Classical Heisenberg spins on the stacked triangular lattice, with J₁, J₂, J₃ and J₄

The infinite stacked triangular lattice consists of the integer points (x, y, z), with metric R² = x² + xy + y² + 2z². Each site has a classical unit vector S in three dimensions, and H = Σ J Sᵢ·Sⱼ, counting each pair once, with couplings labelled by symmetry class.

class | R² | example | pairs per site
1 | 1 | (0,0,0) to (1,0,0) | 3
2 | 2 | (0,0,0) to (0,0,1) | 1
3 | 3 | (0,0,0) to (1,0,1), Δz = ±1 | 6
4 | 4 | (0,0,0) to (2,0,0) | 3

Bound the ground-state energy per site, E₀, for (J₁, J₂, J₃, J₄) = (8, 7, −5, −7), (6, 4, 5, −1), (−6, 1, −3, 6) and (3, 1, 2, −1).

Decimal bounds are rounded outwards (lower ones down, upper ones up). Gaps come from the printed bounds.

The Luttinger–Tisza method relaxes |S| = 1 on every site to ⟨|S|²⟩ = 1 on average. The energy is then a quadratic form in Fourier modes, so E₀ ≥ min λ(k), where λ is Λ = ½ Σ J e^(ik·r), summed over the separations r. Here k·r = ux + vy + wz.
Λ = J₁(cos u + cos(u−v) + cos v) + J₂ cos w + 2J₃(cos u cos w + cos u cos v cos w + sin u sin v cos w + cos v cos w) + J₄(cos 2u + cos(2u−2v) + cos 2v)

Symmetric points of the zone give:
k₁ = (0°, 0°, 0°): 3J₁ + J₂ + 6J₃ + 3J₄
k₂ = (180°, 0°, 0°): J₂ + 3J₄ − J₁ − 2J₃
k₃ = (0°, 0°, 180°): 3J₁ − J₂ − 6J₃ + 3J₄
k₄ = (−120°, 120°, 0°): (2J₂ − 3J₁ − 6J₃ − 3J₄)/2
k₅ = (180°, 0°, 180°): 2J₃ + 3J₄ − J₁ − J₂
k₆ = (−120°, 120°, 180°): (6J₃ − 3J₁ − 2J₂ − 3J₄)/2

For (8, 7, −5, −7), in terms of each class's mean C = ⟨Sᵢ·Sⱼ⟩, the energy per site is E = 24C₁ + 7C₂ − 30C₃ − 21C₄ ≥ −82. A squared sum of the spins a, b, c, … of a cluster is never negative, and averaging it over the cluster's symmetry images constrains these means. Brackets give the classes of its pairs. Elaborate squares can do better than simple ones, but are listed only where they match the best bound from λ.
On the rectangle a (0,0,0), b (1,0,0), c (0,0,1), d (1,0,1) [ab, cd in class 1; ac, bd in 2; ad, bc in 3], ⟨|a + b + c + d|²⟩ = 4 + 4C₁ + 4C₂ + 4C₃, so L₁ = 1 + C₁ + C₂ + C₃ ≥ 0.
On the 6-site cluster a (2,0,0), b (0,1,0), c (2,1,0), d (0,2,0), e (1,0,1), f (1,2,1) [ac, bd in 1; ae, be, cf, df in 3; ab, cd in a further class 3′, with R² = 3; ad, bc, ef in 4; af, bf, ce, de in a further class 5, with R² = 5], ⟨|a + b − c − d − 2e + 2f|²⟩ = 12 − 4C₁ − 16C₃ − 12C₄ + 4C₃′ + 16C₅, so 3 − C₁ − 4C₃ − 3C₄ + C₃′ + 4C₅ ≥ 0. On a (0,0,0), b (1,0,0), c (−1,1,0), d (1,1,0), e (0,0,1), f (1,0,1), g (0,1,1) [ab, ac, bd, ef, eg, fg in 1; ae, bf in 2; af, ag, be, bg, ce, cg, df, dg in 3; ad, bc in 3′; cd in 4; cf, de in 5], ⟨|e + f + 2g − a − b − c − d|²⟩ = 10 + 16C₁ − 4C₂ − 24C₃ + 2C₄ + 4C₃′ − 4C₅, so 5 + 8C₁ − 2C₂ − 12C₃ + C₄ + 2C₃′ − 2C₅ ≥ 0. On a (0,0,0), b (1,0,0), c (2,0,0), d (−1,1,0), e (1,1,0), f (0,2,0), g (1,2,0) [ab, ad, bc, be, ce, ef, eg, fg in 1; ae, bd, bf, cg, df in 3′; ac, af, bg, cf, de in 4; ag, cd, dg in a further class 7, with R² = 7], ⟨|a + b + c + d − e − 2f − g|²⟩ = 10 + 12C₁ − 10C₄ − 10C₃′ − 2C₇, so 5 + 6C₁ − 5C₄ − 5C₃′ − C₇ ≥ 0. On a (0,0,0), b (1,0,0), c (2,0,0), d (0,1,0), e (2,1,0), f (−1,2,0), g (1,2,0) [ab, ad, bc, bd, ce, df, eg in 1; af, be, cd, cg, dg in 3′; ac, bf, bg, de, fg in 4; ae, ag, cf, ef in 7], ⟨|b + c + d + f − a − e − 2g|²⟩ = 10 + 4C₁ − 10C₄ − 10C₃′ + 6C₇, so 5 + 2C₁ − 5C₄ − 5C₃′ + 3C₇ ≥ 0. Adding these four with weights 4, 8, 3 and 1 cancels C₃′, C₅ and C₇ and leaves 72 + 80C₁ − 16C₂ − 112C₃ − 24C₄ ≥ 0, or L₂ = 9 + 10C₁ − 2C₂ − 14C₃ − 3C₄ ≥ 0. So E + 46 = (3/2)L₁ + (9/4)L₂ + 10(1 + C₂) + (57/4)(1 − C₄) ≥ 0.
In floating point, λ = −20, −12, 26, 41/2, −46, −47/2 at the symmetric points. The least found is −46, at k₅.
Collinear spins at azimuth k·r on the site at r, with k = (180°, 0°, 180°), all at polar angle 90° (as whenever none is given), have C = (−1/3, −1, 1/3, 1) and E = −46. So E₀ = −46. Relative to the size of the upper bound, the gaps were 78% (bonds) and 0 (squares). The lower bound used only ⟨|S|²⟩ = 1, so it holds for every mode. The uniform mode has eigenvalue −20, so at magnetization M, E ≥ −46 + 26M², and a field h ≥ 52, which adds −hM, saturates the spins.

For (6, 4, 5, −1), E = 18C₁ + 4C₂ + 30C₃ − 3C₄ ≥ −55.
On the tetrahedron a (0,0,0), b (0,1,0), c (0,0,1), d (1,0,1) [ab, cd in 1; ac in 2; ad, bc, bd in 3], ⟨|a + 2b + c + 2d|²⟩ = 10 + 8C₁ + 2C₂ + 16C₃, so L₃ = 5 + 4C₁ + C₂ + 8C₃ ≥ 0.
On a (2,0,0), b (0,1,0), c (2,1,0), d (0,2,0), e (1,0,1), f (1,2,1) [ac, bd in 1; ae, be, cf, df in 3; ab, cd in 3′; ad, bc, ef in 4; af, bf, ce, de in 5], ⟨|a + b − c − d + 2e − 2f|²⟩ = 12 − 4C₁ + 16C₃ − 12C₄ + 4C₃′ − 16C₅, so 3 − C₁ + 4C₃ − 3C₄ + C₃′ − 4C₅ ≥ 0. On a (0,0,0), b (1,0,0), c (−1,1,0), d (1,1,0), e (0,0,1), f (1,0,1), g (0,1,1) [ab, ac, bd, ef, eg, fg in 1; ae, bf in 2; af, ag, be, bg, ce, cg, df, dg in 3; ad, bc in 3′; cd in 4; cf, de in 5], ⟨|a + b + c + d + e + f + 2g|²⟩ = 10 + 16C₁ + 4C₂ + 24C₃ + 2C₄ + 4C₃′ + 4C₅, so 5 + 8C₁ + 2C₂ + 12C₃ + C₄ + 2C₃′ + 2C₅ ≥ 0. On a (0,0,0), b (1,0,0), c (2,0,0), d (−1,1,0), e (1,1,0), f (0,2,0), g (1,2,0) [ab, ad, bc, be, ce, ef, eg, fg in 1; ae, bd, bf, cg, df in 3′; ac, af, bg, cf, de in 4; ag, cd, dg in 7], ⟨|a + b + c + d − e − 2f − g|²⟩ = 10 + 12C₁ − 10C₄ − 10C₃′ − 2C₇, so 5 + 6C₁ − 5C₄ − 5C₃′ − C₇ ≥ 0. On a (0,0,0), b (1,0,0), c (2,0,0), d (0,1,0), e (2,1,0), f (−1,2,0), g (1,2,0) [ab, ad, bc, bd, ce, df, eg in 1; af, be, cd, cg, dg in 3′; ac, bf, bg, de, fg in 4; ae, ag, cf, ef in 7], ⟨|b + c + d + f − a − e − 2g|²⟩ = 10 + 4C₁ − 10C₄ − 10C₃′ + 6C₇, so 5 + 2C₁ − 5C₄ − 5C₃′ + 3C₇ ≥ 0. Adding these four with weights 4, 8, 3 and 1 cancels C₃′, C₅ and C₇ and leaves 72 + 80C₁ + 16C₂ + 112C₃ − 24C₄ ≥ 0, or L₄ = 9 + 10C₁ + 2C₂ + 14C₃ − 3C₄ ≥ 0. So E + 19 = 2L₃ + L₄ ≥ 0.
Here λ = 49, −15, −19, −37/2, −3, 7/2 at the symmetric points. The least found is −19, at k₃.
Collinear spins with k = (0°, 0°, 180°) have C = (1, −1, −1, 1) and E = −19. So E₀ = −19. The gaps were 189% (bonds) and 0 (squares).

For (−6, 1, −3, 6), E = −18C₁ + C₂ − 18C₃ + 18C₄ ≥ −55.
On a (0,0,0), b (2,0,0), c (0,1,0), d (2,1,0), e (−1,2,0), f (1,2,0) [ac, bd, ce, df in 1; ae, bc, bf, cf in 3′; ab, cd, ef in 4; ad, af, be, de in 7], ⟨|a + b − c − d + e + f|²⟩ = 6 − 8C₁ + 6C₄, so L₅ = 3 − 4C₁ + 3C₄ ≥ 0.
On a (−1,0,0), b (0,0,0), c (1,0,0), d (0,0,1) [ab, bc in 1; bd in 2; ad, cd in 3; ac in 4], ⟨|b + d − a − c|²⟩ = 4 − 4C₁ + 2C₂ − 4C₃ + 2C₄, so L₆ = 2 − 2C₁ + C₂ − 2C₃ + C₄ ≥ 0.
On (0,0,0), (2,0,0), (1,0,1) [ac, bc in 3; ab in 4], L₇ = ⟨|a + b − c|²⟩ = 3 − 4C₃ + 2C₄ ≥ 0. So E + 26 = 3L₅ + 3L₆ + 3L₇ + 2(1 − C₂) ≥ 0.
Here λ = −17, 31, 17, 10, 17, −10 at the symmetric points. A numerical search suggests the line k = (q, −q, 0). Along it, with t = cos q, λ = 48t⁴ − 48t² − 24t + 7, which is least at t = 0.8090. The least found is −23.2705, at k = (36°, −36°, 0°). A grid of N steps along each reciprocal period misses at most B(2π/N)²/8, where B sums bounds on Λ's second derivatives in those phases. With B = 163, the grids N = 8, 64, 8192 (refined only where needed, in interval arithmetic) have the least λ = −21.9706, −23.2594, −23.2705, and so prove E₀ ≥ −34.6, −23.46, −23.2706, in 0.2 s.
Coplanar spins with k = (36°, −36°, 0°) have C = (0.6423503, 1, 0.6423503, −0.0636610) and E ≤ −23.2705. So −23.2706 ≤ E₀ ≤ −23.2705. The gaps were 136% (bonds), 12% (squares) and 0.00043% (Luttinger–Tisza, all from the grid and rounding).

For (3, 1, 2, −1), E = 9C₁ + C₂ + 12C₃ − 3C₄ ≥ −25.
On the sites of L₁, ⟨|c + d − a − b|²⟩ = 4 + 4C₁ − 4C₂ − 4C₃, so L₈ = 1 + C₁ − C₂ − C₃ ≥ 0. So E + 9 = (7/8)L₄ + (1/4)L₈ + (1/2)(1 − C₂) + (3/8)(1 − C₄) ≥ 0.
Here λ = 19, −9, −7, −8, −3, 2 at the symmetric points. The least found is −9, at k₂.
Collinear spins with k = (180°, 0°, 0°) have C = (−1/3, 1, −1/3, 1) and E = −9. So E₀ = −9. The gaps were 178% (bonds) and 0 (squares).